The third heavy-hole miniband of a Ge/SiGe superlattice with six layers in 15 nm

At zero in-plane momentum, a heavy hole's envelope u(z) has H = −(d/dz) p (d/dz) + V, with p = (38.1/m) meV nm² for a relative mass m. These model layers repeat without end:

layer | material | d (nm) | V (meV) | m
1 | Si0.3Ge0.7 | 1 | 210 | 0.22
2 | Ge | 3.5 | 0 | 0.2
3 | Si0.3Ge0.7 | 1 | 210 | 0.22
4 | Ge | 5 | 0 | 0.2
5 | Si0.3Ge0.7 | 1 | 210 | 0.22
6 | Ge | 3.5 | 0 | 0.2

Enclose miniband 3 for all Bloch vectors, in meV.

All bounds are rounded outwards (lower ones down, upper ones up). Widths, gaps and percentages come from the printed bounds.

A free (Neumann) cut lets u jump, so it can only lower the levels. A hard (Dirichlet) one forces u = 0, and can only raise them. Neither leaves any dependence on the Bloch vector. Cutting all six interfaces leaves boxes with levels V + p(jπ/d)², from j = 0 if free and j = 1 if hard. Here p ≈ 173.2, 190.5, 173.2, 190.5, 173.2, 190.5 and pπ²/d² ≈ 1709, 153.5, 1709, 75.21, 1709, 153.5. Rounded outwards, the free levels start 0, 0, 0, 75 and the hard ones 76, 154, 154, 301.

Cutting through the middles of layers 1, 3 and 5 leaves three wells.

between layers | lowest free levels ≥ | lowest hard levels ≤
1 and 3 | 36.4, 173.3 | 92.9, 372.2
3 and 5 | 24.4, 109.1 | 52.3, 209.1
5 and 1 | 36.4, 173.3 | 92.9, 372.2

Sorted, these put miniband 3 in [36.4, 92.9] and miniband 4 above 109.1, which proves a gap between them.

Each level is certified by a count. A layer's solution with end values u and w gives ⟨H − E⟩ = a(u² + w²) − 2buw, where q = √(|E − V|/p), a = pq cot qd and b = pq/sin qd (hyperbolic if E < V). Adding these forms gives an exact Schur complement, a cyclic matrix in which neighbouring interfaces couple by −b (the last by +b if u is antiperiodic). So the levels below E number Σ ⌊qd/π⌋, over layers with E > V, plus that matrix's negative pivots (Wittrick–Williams).

By Floquet theory the bottom of miniband 3 is the third periodic level. At E = 67.2, with p and q unrounded in the later columns:

layer | E − V | q | qd | a | b
1 | −142.8 | 0.9081 | 0.908 | 218.355 | 151.488
2 | 67.2 | 0.5939 | 2.079 | −62.987 | 129.495
3 | −142.8 | 0.9081 | 0.908 | 218.355 | 151.488
4 | 67.2 | 0.5939 | 2.970 | −651.586 | 661.337
5 | −142.8 | 0.9081 | 0.908 | 218.355 | 151.488
6 | 67.2 | 0.5939 | 2.079 | −62.987 | 129.495

From the interface before layer 1, the diagonal is 155.368, 155.368, 155.368, −433.231, −433.231, 155.368 and the corner entry −129.495. These rounded entries have pivots 155, 7.7, −2033, −422, 603, 0.23, of the same signs as the exact ones, so the count is 0 + 2 = 2 and the bottom is above 67.2.

The top of miniband 3 is the third antiperiodic level. At E = 80.5:

layer | E − V | q | qd | a | b
1 | −129.5 | 0.8647 | 0.865 | 214.34 | 153.34
2 | 80.5 | 0.6501 | 2.275 | −105.24 | 162.51
3 | −129.5 | 0.8647 | 0.865 | 214.34 | 153.34
4 | 80.5 | 0.6501 | 3.250 | 1134.91 | −1141.65
5 | −129.5 | 0.8647 | 0.865 | 214.34 | 153.34
6 | 80.5 | 0.6501 | 2.275 | −105.24 | 162.51

From the interface before layer 1, the diagonal is 109.10, 109.10, 109.10, 1349.25, 1349.25, 109.10 and the corner entry 162.51. These rounded entries have pivots 109, −106, 357, 1283, 334, −1.9, of the same signs as the exact ones, so the count is 1 + 2 = 3 and the top is below 80.5.

Bisecting on the same count gives the levels for each choice of cut:

cut at | bottom ≥ | top ≤ | excess over the last row's width | time
every interface | 0 | 154 | 1067% | –
every barrier | 36.4 | 92.9 | 328% | 0.4 s
middle of layer 1 only | 54.9 | 80.5 | 94% | 0.1 s on average
middle of layer 2 only | 61.9 | 134.9 | 453% | –
middle of layer 3 only | 65.4 | 84.6 | 45% | –
middle of layer 4 only | 54.9 | 136.7 | 520% | –
middle of layer 5 only | 65.4 | 84.6 | 45% | –
middle of layer 6 only | 61.9 | 134.9 | 453% | –
no cut | 67.21 | 80.41 | – | 79 ms

With no cut, the bottom is also at most 67.22 and the top at least 80.40, so the width lies in [13.18, 13.20]. Miniband 2 ends in [54.95, 54.96], so the gap below lies in [12.25, 12.27]. Miniband 4 starts in [136.63, 136.64], so the gap above lies in [56.22, 56.24].